Proving the ground-state spin of a dimer of σ-, π- and δ-bonded ions with 10 electrons as the crystal field varies

The cluster has eight orbitals and 10 electrons, with model parameters in eV:
- ions A and B: orbitals σ, π, π′ and δ at ε = 0, with π, π′ and δ raised by 0.5; U = 5, J = 0.8
Each atom has Σ εᵢnᵢ + U Σ nᵢ↑nᵢ↓, plus Kanamori's (U − 5J/2)nᵢnⱼ − 2J Sᵢ·Sⱼ + J(c†ᵢ↑c†ᵢ↓cⱼ↓cⱼ↑ + h.c.) for each pair of its orbitals. The hopping −t Σσ (c†ᵢσ cⱼσ + h.c.) has t = 2.8 for A(σ)–B(σ); t = 1.4 for A(π)–B(π) and A(π′)–B(π′); t = 0.35 for A(δ)–B(δ).

Let H(λ) be this Hamiltonian with λ eV added to the levels of A(σ) and B(σ). E(S) is the finite model's lowest energy with 10 electrons and total spin S. Which spin is lowest at each point of 3 ≤ λ ≤ 6?

Lower bounds are rounded down, intervals where the spin is proved are rounded inwards, and those that contain a crossing outwards. Percentages come from the printed intervals.

Values on a grid prove nothing in between, but each E is a minimum of functions linear in λ, and so is concave. It therefore lies above the chord through any two lower bounds, between their points, and below the straight line ⟨H(λ)⟩ of any one trial state, whose slope is that state's occupation of the raised orbitals. The lower bounds below come from verified Cholesky factorizations (the numbers of multiplets are 1176 for S = 0, 1512 for S = 1 and 420 for S = 2; 8.5 s in all), and the lines from the lowest state at each point, rounded upwards.

λ | E(0) ≥ | line above E(0) | E(1) ≥ | line above E(1) | E(2) ≥ | line above E(2) | other spins ≥
3 | 66.7733 | 60.7882 + 1.9951λ | 67.1487 | 61.1519 + 1.999λ | 67.2593 | 61.2513 + 2.0028λ | 69.8129
4 | 68.7624 | 60.8447 + 1.9795λ | 69.1442 | 61.1856 + 1.9897λ | 69.0987 | 64.9969 + 1.0255λ | 71.8129
4.36 | 69.4723 | 60.9198 + 1.9617λ | 69.8588 | 61.2311 + 1.9789λ | 69.4672 | 65.0124 + 1.0218λ | 72.5329
5 | 70.6932 | 61.7413 + 1.7904λ | 70.5282 | 65.4454 + 1.0166λ | 70.1195 | 65.0349 + 1.017λ | 73.8129
5.8 | 71.3611 | 71.0659 + 0.051λ | 70.9759 | 70.6828 + 0.0506λ | 70.9313 | 65.0566 + 1.0129λ | 75.4129
6 | 71.3708 | 71.0942 + 0.0462λ | 70.9856 | 70.7114 + 0.0458λ | 71.1338 | 65.0612 + 1.0122λ | 75.8129

The lines above E(0) from λ = 3 and 4 meet at λ ≈ 3.62179, at a height of 68.0140. The nearest rival chord, under E(1), is at 68.3895 there and clears both ends too, so S = 0 on that whole interval. Between λ = 4 and 4.36, the chord under E(2) minus the line 60.8447 + 1.9795λ above E(0) goes from 0.3360 to −0.00812, which gives S = 0 from 4 up to 4.351. Between λ = 5.8 and 6, the chord under E(1) minus the line 65.0566 + 1.0129λ above E(2) goes from 0.04448 to −0.1484, which gives S = 2 from 5.8 up to 5.8461. Between λ = 6 and 5.8, the chord under E(2) minus the line 70.7114 + 0.0458λ above E(1) goes from 0.1476 to −0.04574, which gives S = 1 from 6 down to 5.848. The points were chosen one at a time, each near the middle of a long stretch that was still open. Using every interval's chords and the lines from its two ends, they decide this much:

point added | proved | share of the range left open
3 and 6 | S = 0 on (3, 3.52); S = 1 on (5.89, 6) | 79%
5 | S = 0 on (3, 3.85); S = 2 on (4.4, 5.73); S = 1 on (5.85, 6) | 22%
4 | S = 0 on (3, 4.35); S = 2 on (4.38, 5.73); S = 1 on (5.85, 6) | 5.0%
5.8 | S = 0 on (3, 4.35); S = 2 on (4.372, 5.846); S = 1 on (5.847, 6) | 0.77%
4.36 | S = 0 on (3, 4.354); S = 2 on (4.3549, 5.8461); S = 1 on (5.8468, 6) | 0.053%

The singlet and the quintet cross somewhere in 4.3540 ≤ λ ≤ 4.3549. At λ = 4.36 their lines' slopes are 1.9617 and 1.0218, so raising λ favours the quintet. The quintet and the triplet cross somewhere in 5.8461 ≤ λ ≤ 5.8468. At λ = 5.8 their lines' slopes are 1.0129 and 0.0506, so raising λ favours the triplet.